Band minimum with Rashba spin–orbit coupling and a Zeeman term, in a hexagonal lattice with plane group p3

A spin-½ particle in the infinite plane has H = p² + 0.3 p₁σy − 0.3 p₂σx + 0.05 σz + V, where p₁ and p₂ are the components of −i∇ along ∇x and across it (on the side of ∇y), and

V = −0.6 C₁ − 0.4 C₂
C₁ = sin(2x − y) − sin(x − 2y) − sin(x + y)
C₂ = sin 2x − sin 2y − sin(2x − 2y)

The coordinates are the phases bᵢ·r of the cell's reciprocal basis, so ∇² = ∂x² + ∂x∂y + ∂y², with energies in units of ħ²b₁²/2m. Reciprocal vectors G = (h, j) have integer entries, and |G|² = h² + hj + j². Bound its least energy E₁ over all Bloch vectors.

Bounds are rounded outwards (lower ones down, upper ones up), and squared distances are rounded up. Percentages come from the printed numbers.

Term by term V ≥ −(0.6×3 + 0.4×3) = −3, and subdividing the cell proves V ≥ v = −1.85. First bound E₀, the least energy of p² + V, whose eigenfunction is positive and so fully symmetric.

function | t = p² | mean square
f₁ = 1 | 0 | 1
f₂ = cos(2x − y) + cos(x − 2y) + cos(x + y) | 3 | 3/2
f₃ = sin(2x − y) − sin(x − 2y) − sin(x + y) | 3 | 3/2
f₄ = sin 2x − sin 2y − sin(2x − 2y) | 4 | 3/2
f₅ = cos(3x − y) + cos(2x − 3y) + cos(x + 2y) | 7 | 3/2
f₆ = cos(3x − 2y) + cos(2x + y) + cos(x − 3y) | 7 | 3/2
f₇ = cos 3x + cos 3y + cos(3x − 3y) | 9 | 3/2
f₈ = cos(4x − 2y) + cos(2x − 4y) + cos(2x + 2y) | 12 | 3/2
f₉ = cos(4x − y) + cos(3x − 4y) + cos(x + 3y) | 13 | 3/2
f₁₀ = cos(4x − 3y) + cos(3x + y) + cos(x − 4y) | 13 | 3/2

C₁f₁ = f₃
C₂f₁ = f₄
Vf₁ = −0.6 f₃ − 0.4 f₄
C₁f₃ = (3/2) f₁ − f₂ + f₇ − (1/2) f₈
C₂f₃ = −(1/2) f₅ + (1/2) f₆ − (1/2) f₉ + (1/2) f₁₀
Vf₃ = −0.9 f₁ + 0.6 f₂ + 0.2 f₅ − 0.2 f₆ − 0.6 f₇ + 0.3 f₈ + 0.2 f₉ − 0.2 f₁₀

Orthogonal to f₁ and f₃, p² + V ≥ t + v ≥ 1 − 1.85 = −0.85. So E = −0.851 is a lower bound if the Schur complement of p² + V − E on f₁ and f₃ is nonnegative. Each other function lowers that by at most the product of its couplings over t + v − E, which leaves [[a, b], [b, c]], with
a = 0.851 − 0.24/3.001 ≥ 0.771
c = 5.7765 − 0.54/2.001 − 0.12/6.001 − 0.54/8.001 − 0.135/11.001 − 0.12/12.001 ≥ 5.3968
b = −0.9
As a > 0 and ac ≥ b², E₀ ≥ −0.851. From above, f₁ + u f₃ has energy (−1.8 u + 4.5 u²)/(1 + 1.5 u²), and u = 0.19 gives E₀ ≤ −0.170. More functions give −0.23577 ≤ E₀ ≤ −0.23576.

Without V the least energy is min [p² − √(0.09 p² + 0.0025)] = −0.05, so E₁ ≥ −1.9000. Multiplying the minimizing spinor plane wave by that eigenfunction gives E₁ ≤ E₀ − 0.05 ≤ −0.2857. Completing squares, H = (p₁ + 0.15σy)² + (p₂ − 0.15σx)² − 0.045 + 0.05σz + V. A gauge field, even a matrix one, can't bring the kinetic energy below that of the spinor's modulus, so this diamagnetic inequality gives E₁ ≥ E₀ − 0.045 − 0.05 ≥ −0.3308. Or give a share s of p² to the spin terms and the rest to V, and add the two parts' least energies. These rows include the best of s = 0.1, 0.2, …, 0.9:

s | spin part ≥ | lattice part ≥ | E₁ ≥
0.2 | −0.1181 | −0.2919 | −0.4100
0.4 | −0.0674 | −0.3814 | −0.4488

V's symmetries, with the spin turned to match, leave 1/3 of the zone, a polygon with corners Γ = (0, 0), M′ = (1/2, −1/2), M = (0, 1/2), K′ = (2/3, −1/3) and K = (1/3, 1/3). Keep 146 spinor waves, and use H ≥ p² − 0.3 |p| − 1.9 on the rest, with |p| ≥ |G| − max |k|, in a Schur complement at energy 0.4, to get a lower matrix. Cut the domain into cells, and let μ be the lower matrix's least eigenvalue at k, which is at most the lowest band there. For any point c, μ − |k − c|² is concave in k, so its least value at the corners bounds the whole cell. With rounded entries, eight triangles give E₁ ≥ −0.3092:

corners | μ there | c | squared distance to c | least difference
Γ, (0, 1/4), (1/6, 1/6) | −0.2922, −0.2705, −0.2609 | (0.04, 0.06) | 0.0076, 0.0301, 0.0410 | −0.3019
Γ, (1/3, −1/6), (1/6, 1/6) | −0.2922, −0.2609, −0.2609 | (0.1, 0) | 0.0100, 0.0434, 0.0434 | −0.3043
Γ, M′, (1/3, −1/6) | −0.2922, −0.1723, −0.2609 | (0.13, −0.13) | 0.0169, 0.1369, 0.0353 | −0.3092
(0, 1/4), M, (1/6, 1/6) | −0.2705, −0.1723, −0.2609 | (0.04, 0.23) | 0.0012, 0.0637, 0.0121 | −0.2730
(1/6, 1/6), M, K | −0.2609, −0.1723, −0.1265 | (1/6, 1/6) | 0, 0.0834, 0.0834 | −0.2609
(1/6, 1/6), (1/3, −1/6), K | −0.2609, −0.2609, −0.1265 | (0.25, 0) | 0.0209, 0.0209, 0.1459 | −0.2818
(1/3, −1/6), M′, K′ | −0.2609, −0.1723, −0.1240 | (1/3, −1/6) | 0, 0.0834, 0.0834 | −0.2609
(1/3, −1/6), K′, K | −0.2609, −0.1240, −0.1265 | (0.33, −0.05) | 0.0133, 0.0983, 0.1483 | −0.2748

Ritz's value at Γ gives E₁ ≤ −0.292121. The slack is the distance to the best upper bound, as a share of E₀ − E₁ ≈ 0.0564. Now bisect the worst cell repeatedly, each half keeping its parent's bound if that is better. Here the corner values and distances aren't rounded.

method | E₁ ≥ | slack | time
diamagnetic | −0.3308 | 69% | –
sharing, s = 0.2 | −0.4100 | 209% | –
three triangles | −0.3199 | 49% | 61 ms
eight triangles | −0.3091 | 30% | 0.2 s
30 triangles | −0.29253 | 0.73% | 0.8 s
120 triangles | −0.292127 | 0.011% | 3.3 s

So −0.292127 ≤ E₁ ≤ −0.292121. The spin terms gain between 1.12 and 1.13 times what they do without V. At other couplings:

spin–orbit terms times | E₀ − E₁ | without V | a near-best k
0.5 | [0.0515, 0.0516] | 0.0500 | (0, 0)
1 | [0.0563, 0.0564] | 0.0500 | (0, 0)
1.5 | [0.0726, 0.0730] | 0.0630 | (0.19, 0)